Stability against breakup of a biexciton with hole masses 1.5 and 1 and electron mass 10 in a plane

Four point charges move in a continuous plane, with H = Σ pᵢ²/2mᵢ + Σᵢ<ⱼ qᵢqⱼ/rᵢⱼ and ħ = 1. Particles 1 to 4 have charges −1, −1, +1, +1 and masses 10, 10, 1.5, 1. E is the bottom of the spectrum, at zero total momentum, with identical particles symmetric in space. Labels such as 13 name groups of particles. Is there a bound state, and by how much?

All bounds are rounded outwards (lower ones down, upper ones up), with T and the required −V rounded up. Percentages come from the printed numbers and, except the first trial function's, are rounded down.

By the HVZ theorem the continuum starts at the lowest breakup into two fragments. A trial energy proves binding only against lower bounds on those. A fragment with no attraction counts as 0, and a pair with attraction −g/r and ν = 1/mᵢ + 1/mⱼ has −2g²/ν. Triples are bounded below by a verified local energy (Barta) or by their pairs. Upper bounds come from Gaussians or from their own breakups. Rounded outwards:
13, 23: g = 1, ν = 23/30, energy [−2.6087, −2.6086]
14, 24: g = 1, ν = 1.1, energy [−1.8182, −1.8181]
123: [−3.1319, −3.1117], at least 19% below its pair 13
124: [−2.2270, −2.2099], at least 21% below its pair 14
134, 234: [−2.6498, −2.6369], at least 1.0% below its pair 13

The breakups, up to symmetry, are:
fragments | their charges | energy
13 + 24 | 0, 0 | [−4.4269, −4.4267]
123 + 4 | −1, +1 | [−3.1319, −3.1117]
134 + 2 | +1, −1 | [−2.6498, −2.6369]
124 + 3 | −1, +1 | [−2.2270, −2.2099]
12 + 34 | −2, +2 | 0
The lowest is 13 + 24.

A first trial function is exp(−Σ aᵢⱼrᵢⱼ²), with a₁₃ = a₂₃ = 1.2, a₁₄ = a₂₄ = 0.53 and the rest zero. Its kinetic energy is Σaν ≈ (2 × 1.2 × 23/30 + 2 × 0.53 × 1.1) ≈ 3.01. Each ⟨1/r⟩ is √(2π/Ω), where Ω is the pair's resistance in a network of conductances aᵢⱼ: Ω₁₂ = 1.156, Ω₁₃ = Ω₂₃ = 0.7057, Ω₁₄ = Ω₂₄ = 1.232, Ω₃₄ = 1.360. The potential energy is 2.331 − 2 × 2.984 − 2 × 2.258 + 2.149 ≈ −6.00. The total, about −2.99, is 32% short of −4.4269.

Sums of such Gaussians, symmetrized and with every aᵢⱼ locally optimized as a random search adds terms, under a growing cap on their widths, give in ball arithmetic the upper bounds U. Margins are relative, and rounded down.
Gaussians | U | margin below −4.4269 | seconds
1 | −3.64 | −17.8% | 0.02
3 | −4.47 | 0.973% | 0.08
8 | −4.95 | 11.8% | 0.3
20 | −5.0752 | 14.6% | 1.1
60 | −5.0996 | 15.1% | 3.0
200 | −5.1016 | 15.2% | 13

U first passes −4.4269 with three Gaussians. The system is bound, by at least 0.674. A separate splitting of H into triples gives E ≥ −6.230, so the binding energy is at most 1.81.

In the last trial state (⟨1/r⟩ is rounded so as to raise the energy, and ⟨r⟩ is uncertified):
pairs | qᵢqⱼ | ⟨1/r⟩ | ⟨r⟩ | ⟨r⟩ of the pair alone
12 | +1 | 2.2168 | 0.593 | –
13, 23 | −1 | 4.1333 | 0.489 | 0.383
14, 24 | −1 | 3.1005 | 0.622 | 0.550
34 | +1 | 2.0480 | 0.771 | –
Its potential energy is thus V ≤ −10.202, and its kinetic energy is found to be T ≤ 3.9267/m₁ + 3.9267/m₂ + 3.7290/m₃ + 1.8304/m₄. For other masses the same state, best dilated, gives E ≤ −V²/(4T). That proves binding if it's below each breakup whose fragments don't have opposite charges, since a 1/r tail binds any that do. For example:
change | T | E ≤ | those breakups ≥ | verdict
m₁ × 0.8 | 5.2000 | −5.003 | −4.387 (14 + 23) | bound
m₁ × 1.25 | 5.0233 | −5.179 | −4.497 (13 + 24) | bound
m₃ × 0.8 | 5.7233 | −4.546 | −3.962 (13 + 24) | bound
m₃ × 1.25 | 4.6046 | −5.650 | −4.977 (13 + 24) | bound
m₄ × 0.8 | 5.5594 | −4.680 | −4.091 (13 + 24) | bound
m₄ × 1.25 | 4.7357 | −5.494 | −4.831 (13 + 24) | bound
m₁ and m₂ × 0.8 | 5.2981 | −4.911 | −4.305 (13 + 24) | bound
m₁ and m₂ × 1.25 | 4.9447 | −5.262 | −4.531 (13 + 24) | bound
At the original masses it's enough that −V ≥ 9.5048 > √(4 × 5.1018 × 4.4269). The repulsions add up to at most 4.265 and can only raise thresholds, so they could all be 16% stronger.